Certifying the spin gap of isoxazole in the Hubbard model

The molecule is C₃H₃NO, with the SMILES c1cnoc1. Its five heavy atoms, numbered in that order, have one π orbital each, and the five bonds are 1–2–3–4–5 and 1–5. The Hamiltonian is H = −t Σ hᵢⱼ + Σ εᵢnᵢ + U Σ nᵢ↑nᵢ↓, where hᵢⱼ = Σσ (c†ᵢσ cⱼσ + h.c.) hops along a bond. Here t = 1 and U = 3, so energies are in units of t. The site energy εᵢ is −0.5 on nitrogen 3, −3.5 on oxygen 4, and 0 elsewhere.

For six π electrons in this finite lattice model, E(S) is the lowest energy with total spin S. Which spin lies lowest, and by how much?

Bounds are rounded outwards (lower ones down, upper ones up). Gaps and percentages come from the rounded numbers.

The Hückel levels are −4.074, −1.470, −0.811, 0.787 and 1.569, so six free electrons close a shell below a gap of 1.598. Atom by atom, the frontier orbitals are (0.46, −0.21, −0.63, 0.02, 0.59) at −0.811 and (0.21, 0.45, −0.56, 0.27, −0.61) at 0.787.

S | multiplets | free electrons | E(S) ≤ (numerical eigenvector)
0 | 50 | −12.71 | −7.617
1 | 45 | −11.11 | −6.663
2 | 5 | −8.07 | −5.074

The trial states suggest Δ = E(1) − E(0) ≈ 0.954, but a positive lower bound on Δ needs a lower bound on E(1) above −7.617. We minimize ⟨H⟩ over moments for which ⟨A†B⟩ is a positive semidefinite matrix, and verify the dual solution in interval arithmetic. The sector enters as ⟨A†Z⟩ = 0 for Z = Σnᵢ − 6 and the total Sᶻ − S and S⁺, which annihilate a multiplet's top state. Operators that lead to an impossible sector are set to annihilate the state. Rung 0 draws A and B from 1, cᵢσ, nᵢ, nᵢ↑nᵢ↓, cᵢ↑cᵢ↓ and the spins Sᵢ, and each later rung adds a family, all together with adjoints, spin-rotated images and i ↔ j.

rung | added | moments | seconds | E(0) ≥ | E(1) ≥ | Δ ≥ | Δ ≤
0 | – | 80 and 145 | 0.2 | −9.694 | −8.099 | −0.482 | 3.031
1 | nᵢ↓cᵢ↑ on the 5 atoms | 110 and 205 | 0.2 | −7.807 | −6.892 | 0.725 | 1.144
2 | Sᶻᵢcⱼ↑ + S⁻ᵢcⱼ↓ on the 5 bonds | 205 and 410 | 0.5 | −7.665 | −6.701 | 0.916 | 1.002
3 | Sᶻᵢcₖ↑ + S⁻ᵢcₖ↓ on the 5 pairs i, k two bonds apart | 320 and 715 | 1.6 | −7.638 | −6.685 | 0.932 | 0.975
4 | c†ⱼ↓cᵢ↑cᵢ↓ on the 5 bonds | 475 and 1050 | 3.3 | −7.634 | −6.678 | 0.939 | 0.971
5 | c†ᵢσ cⱼσ′ and cᵢσ cⱼσ′ on the 5 bonds | 525 and 1200 | 4.2 | −7.630 | −6.670 | 0.947 | 0.967
6 | nᵢcⱼ↑ on the 5 bonds | 710 and 1585 | 9.3 | −7.624 | −6.666 | 0.951 | 0.961

Rung 1 is the first to prove Δ > 0, and the last bracket is 1.0% as wide as the expected gap. For the other spins, a certified diagonalization gives E(2) ≥ −5.075. So the ground state is a singlet, and these bounds put every other spin at least 0.951 higher. Here the sectors are small enough for verified Cholesky factorizations of H − E. With the numerical eigenvectors they give −7.6175 ≤ E(0) ≤ −7.6174 and −6.6638 ≤ E(1) ≤ −6.6637, so 0.9536 ≤ Δ ≤ 0.9538. The differences of each rung's two lower bounds, 0.915, 0.964, 0.953, 0.956, 0.960 and 0.958 from rung 1 on, are only estimates. At rung 6, a rotation-invariant mixture with only ⟨S²⟩ ≥ 2 has 710 moments and gives E(1) ≥ −6.861, a loss of 0.195. Keeping Sᶻ = 1 but dropping the condition on S⁺ gives −6.666, with no loss at these digits.

Some uncertified moments at rung 6, beside the trial states', are:

moment | S = 0, optimum | S = 0, trial | S = 1, optimum | S = 1, trial
⟨Sᶻ₁⟩ | 0.000 | 0.000 | 0.076 | 0.074
⟨Sᶻ₂⟩ | 0.000 | 0.000 | 0.089 | 0.088
⟨Sᶻ₃⟩ | 0.000 | 0.000 | 0.393 | 0.394
⟨Sᶻ₄⟩ | 0.000 | 0.000 | 0.050 | 0.050
⟨Sᶻ₅⟩ | 0.000 | 0.000 | 0.392 | 0.393
⟨h₁₂⟩ | 0.980 | 0.976 | 1.331 | 1.336
⟨h₁₅⟩ | 1.399 | 1.405 | 0.642 | 0.641
⟨h₂₃⟩ | 1.394 | 1.400 | 0.605 | 0.603
⟨h₃₄⟩ | 0.698 | 0.696 | 0.445 | 0.443
⟨h₄₅⟩ | 0.721 | 0.720 | 0.402 | 0.400
electrons per orbital at −1.470 | 1.894 | 1.895 | 1.786 | 1.787
electrons per orbital at −0.811 | 1.823 | 1.825 | 1.078 | 1.076
electrons per orbital at 0.787 | 0.179 | 0.178 | 0.930 | 0.933
electrons per orbital at 1.569 | 0.117 | 0.115 | 0.209 | 0.207